Two-electron density-matrix bounds for PCO, (11e, 9o)

The model geometry is linear, with these bond lengths in Å: C–O 1.16; C–P 1.66. H is the Coulomb Hamiltonian of 11 electrons in the 9 natural orbitals of a ²B₁ CASSCF/cc-pVTZ solution, with 9 inner orbitals (7 a₁, 1 b₁, 1 b₂) kept full. This finite model is defined by its integrals in double precision, and its lower bounds say nothing about the continuum.

Orbitals (C2v labels; main atomic weights):
1 (a₁): mainly s (σ); P 3s 77%, C 2p 10%
2 (a₁): σ(C–P); P 3p 44%, C 2s 28%
3 (b₂): π(C–O, C–P); C 2p 43%, O 2p 34%
4 (b₂): nonbonding π; P 3p 52%, O 2p 46%
5 (b₁): π(C–O); O 2p 62%, C 2p 35%
6 (b₁): mixed π; P 3p 77%, O 2p 13%
7 (b₂): π*(C–O, C–P); C 2p 54%, P 3p 25%
8 (b₁): π*(C–O, C–P); C 2p 55%, O 2p 22%
9 (a₁): σ*(C–P); P 3p 53%, C 2s 26%

The determinant Φ with occupations |222221000⟩ and unpaired spins up lies at −453.4705 hartree. E is H's lowest doublet eigenvalue, in millihartree (mEh) from there, and −E will be called the correlation energy. How closely does each positivity condition bound E, and what does it forbid?

Energy bounds are rounded outwards (lower ones down, upper ones up). The gaps and percentages that follow come from the printed numbers, and are rounded down where marked ≥.

⟨H⟩ is linear in the one- and two-electron density matrices (the moments), so its minimum under conditions that every state obeys is a lower bound, here certified in interval arithmetic. The minimizing moments are called the optimum. With annihilators a, occupations n = a†a and their total N, ⟨B†B⟩ ≥ 0 for any linear combination B of monomials aa (D), a†a† (Q) or a†a (G). For aaa (T1) or a†aa (T2), the three-electron terms cancel in ⟨B†B + BB†⟩ ≥ 0. With S_z = S = 1/2, the sum rules are ⟨X(N↑ − 6)⟩ = ⟨X(N↓ − 5)⟩ = ⟨XS₊⟩ = 0 for X = 1 or a†a. They fix 15 ↑↑, 30 ↑↓ and 10 ↓↓ electron pairs, and 3, 12 and 6 hole pairs. The 1,287 distinct moments fill blocks of these sizes.
operators | A₁ | A₂ | B₁ | B₂
D, Q, ΔS_z = 0 | 27 | 18 | 18 | 18
D, Q, ΔS_z = ±1 | 9 | 9 | 9 | 9
G, ΔS_z = 0 | 54 | 36 | 36 | 36
G, ΔS_z = ±1 | 27 | 18 | 18 | 18
T1, ΔS_z = ±1/2 | 81 | 81 | 81 | 81
T1, ΔS_z = ±3/2 | 19 | 27 | 19 | 19
T2, ΔS_z = ±1/2 | 270 | 243 | 270 | 270
T2, ΔS_z = ±3/2 | 81 | 81 | 81 | 81

H couples Φ by V = 133 mEh to a function with occupations |222201020⟩ that lies Δ = 1122 above it, so those two alone reach about Δ/2 − √(V² + Δ²/4) = −16. Full CI (1,524 ²B₁ functions) gives a state Ψ with the leading weights |222221000⟩ 0.909, |222201020⟩ 0.010, |222021200⟩ 0.0092, |221211110⟩ 0.0086, |222120110⟩ 0.0071, |222112100⟩ 0.0049 and occupations 1.993, 1.973, 1.971, 1.953, 1.941, 1.001, 0.077, 0.064, 0.028. Another doublet lies only about 5.4 mEh higher, so an optimum may resemble a mixture of states more than Ψ. Ψ proves E ≤ −116.194 and is numerically exact, so a lower bound's gap to that is its own slack. Among cheaper upper bounds, CISD (108 functions) gives −105.2, CISDT (454 functions) gives −112.4 and CISDTQ (1,009 functions) gives −116.017, with excitations counted by orbital occupations.

In the ladder, Pauli caps each spin orbital at one electron. An eigenvalue is the least value of a condition's mean square over B with coefficients of norm 1, and the last column has those below −10⁻⁵ of the next two conditions, at each optimum.
conditions | E ≥ | gap | gap over −E | seconds | eigenvalues
D | −9046 | 8929.806 | 7685% | 0.9 | Q −4.5, G −25
D+Pauli | −6332 | 6215.806 | 5350% | 1 | Q −1.0, G −7.3
DQ | −795 | 678.806 | 584% | 0.9 | G −1.6, T1 −0.38
DG | −174.8 | 58.606 | 50% | 1.4 | Q −0.062, T1 −0.053
DQG | −144.6 | 28.406 | 24% | 1.5 | T1 −0.019, T2 −0.024
DQG+T1 | −132.35 | 16.156 | 14% | 3.2 | T2 −0.011
DQG+T2 | −117.533 | 1.339 | 1.2% | 23 | T1 −0.00021
DQG+T1+T2 | −117.530 | 1.336 | 1.1% | 28 | –

D alone lets orbital 1 [mainly s (σ)] hold 5.08 electrons, and Pauli closes 30% of the D gap.

The D+Pauli optimum violates Q, for example on orbital 5 [π(C–O)]. For B = a†₅↑a†₅↓, B†B = (1−n₅↑)(1−n₅↓) = 1 − n₅↑ − n₅↓ + n₅↑n₅↓ has the mean 0.016 in Ψ, but −0.748 in that optimum. In all, Q closes 89% of the D+Pauli gap. Imposing this inequality alone gives E ≥ −6297, or 0.6% of the gain from Q.

The DQ optimum violates G, for example on orbitals 5 [π(C–O)] and 9 [σ*(C–P)]. For B = a†₅↑a₉↓, B†B = (1−n₅↑)n₉↓ = n₉↓ − n₅↑n₉↓ has the mean 0.001 in Ψ, but −0.134 in that optimum. In all, G closes 96% of the DQ gap. Imposing this inequality alone gains next to nothing. All of G on these 2 orbitals gives E ≥ −793, or 0.3% of the gain from G.

The DG optimum violates Q, for example on orbitals 4 [nonbonding π] and 6 [mixed π]. For B = a†₄↑a†₆↑, B†B = (1−n₄↑)(1−n₆↑) = 1 − n₄↑ − n₆↑ + n₄↑n₆↑ has the mean 0.004 in Ψ, but −0.021 in that optimum. In all, Q closes 52% of the DG gap. Imposing this inequality alone gives E ≥ −174.2, or 2.0% of the gain from Q. All of Q on these 2 orbitals gives E ≥ −174.2, or 2.0% of that gain.

The DQG optimum violates T1, for example on orbitals 5 [π(C–O)], 6 [mixed π] and 8 [π*(C–O, C–P)]. For B = a₈↓a₆↓a₅↓ (braces are anticommutators), {B†, B} = n₅↓n₆↓n₈↓ + (1−n₅↓)(1−n₆↓)(1−n₈↓) = 1 − n₅↓ − n₆↓ − n₈↓ + n₅↓n₆↓ + n₅↓n₈↓ + n₆↓n₈↓ has the mean 0.001 in Ψ, but −0.016 in that optimum. In all, T1 closes 43% of the DQG gap. Imposing this inequality alone gives E ≥ −144.1, or 4.1% of the gain from T1. All of T1 on these 3 orbitals gives E ≥ −143.6, or 8.2% of that gain.

The DQG optimum violates T2, for example on orbitals 4 [nonbonding π], 6 [mixed π] and 7 [π*(C–O, C–P)]. For B = a†₆↓a₇↑a₄↑, {B†, B} = n₄↑(1−n₆↓)n₇↑ + (1−n₄↑)n₆↓(1−n₇↑) = n₆↓ − n₄↑n₆↓ + n₄↑n₇↑ − n₆↓n₇↑ has the mean 0.015 in Ψ, but −0.010 in that optimum. In all, T2 closes 95% of the DQG gap. Imposing this inequality alone gains next to nothing. All of T2 on these 3 orbitals gains next to nothing.

The DQG+T1 optimum violates T2, for example on orbitals 1 [mainly s (σ)], 5 [π(C–O)] and 6 [mixed π]. Take B₁ = a†₁↑a₅↓a₁↓ and B₂ = a†₁↑a₆↓a₁↓.
rounded mean of | Ψ | DQG+T1
{B₁†, B₁} = (1−n₁↑)n₁↓n₅↓ + n₁↑(1−n₁↓)(1−n₅↓) = n₁↑ − n₁↑n₁↓ − n₁↑n₅↓ + n₁↓n₅↓ | 0.0010 | 0.0004
{B₂†, B₂} = (1−n₁↑)n₁↓n₆↓ + n₁↑(1−n₁↓)(1−n₆↓) | 0.0011 | 0.0000
{B₁†, B₂} = [(1−n₁↑)n₁↓ − n₁↑(1−n₁↓)]a†₅↓a₆↓ = −(n₁↑ − n₁↓)a†₅↓a₆↓ | 0.0002 | 0.0009
In the last column B₂ has a mean square of about zero, which by Cauchy–Schwarz leaves no room for such a cross term. For B = B₁ − B₂, ⟨B†B + BB†⟩ = 0.0004 + 0.0000 − 2×0.0009 = −0.0014, against 0.0017 in Ψ. In all, T2 closes 92% of the DQG+T1 gap. Imposing this 2×2 block alone gains next to nothing. All of T2 on these 3 orbitals gains next to nothing.

The optima's moments, here and above, are uncertified. In this selection, n with no arrow counts both spins, and S is an orbital's spin.
rounded mean of | Ψ | DQG+T1+T2 | DQG+T1 | DQG | DQ
n₁ | 1.993 | 1.992 | 1.988 | 1.984 | 1.729
n₂ | 1.973 | 1.972 | 1.967 | 1.961 | 1.558
n₃ | 1.971 | 1.964 | 1.910 | 1.892 | 1.601
n₄ | 1.953 | 1.926 | 1.689 | 1.608 | 1.473
n₅ | 1.941 | 1.940 | 1.937 | 1.938 | 1.620
n₆ | 1.001 | 1.029 | 1.298 | 1.384 | 1.428
n₇ | 0.077 | 0.081 | 0.089 | 0.095 | 0.558
n₈ | 0.064 | 0.067 | 0.083 | 0.095 | 0.552
n₉ | 0.028 | 0.029 | 0.038 | 0.042 | 0.482
a†₈↑a†₈↓a₅↓a₅↑ | −0.100 | −0.100 | −0.108 | −0.112 | −0.119
a†₇↑a†₇↓a₄↓a₄↑ | −0.095 | −0.094 | −0.083 | −0.087 | −0.273
a†₇↑a†₇↓a₃↓a₃↑ | −0.069 | −0.070 | −0.092 | −0.092 | −0.151
S₄·S₇ | −0.016 | −0.017 | −0.014 | −0.012 | 0.016
S₃·S₇ | −0.010 | −0.009 | −0.006 | −0.005 | −0.022

So −117.530 ≤ E ≤ −116.194. CISD provably holds at least 105.2/144.6 ≥ 72.7% of the correlation energy by DQG, and 105.2/117.530 ≥ 89.5% by DQG+T1+T2.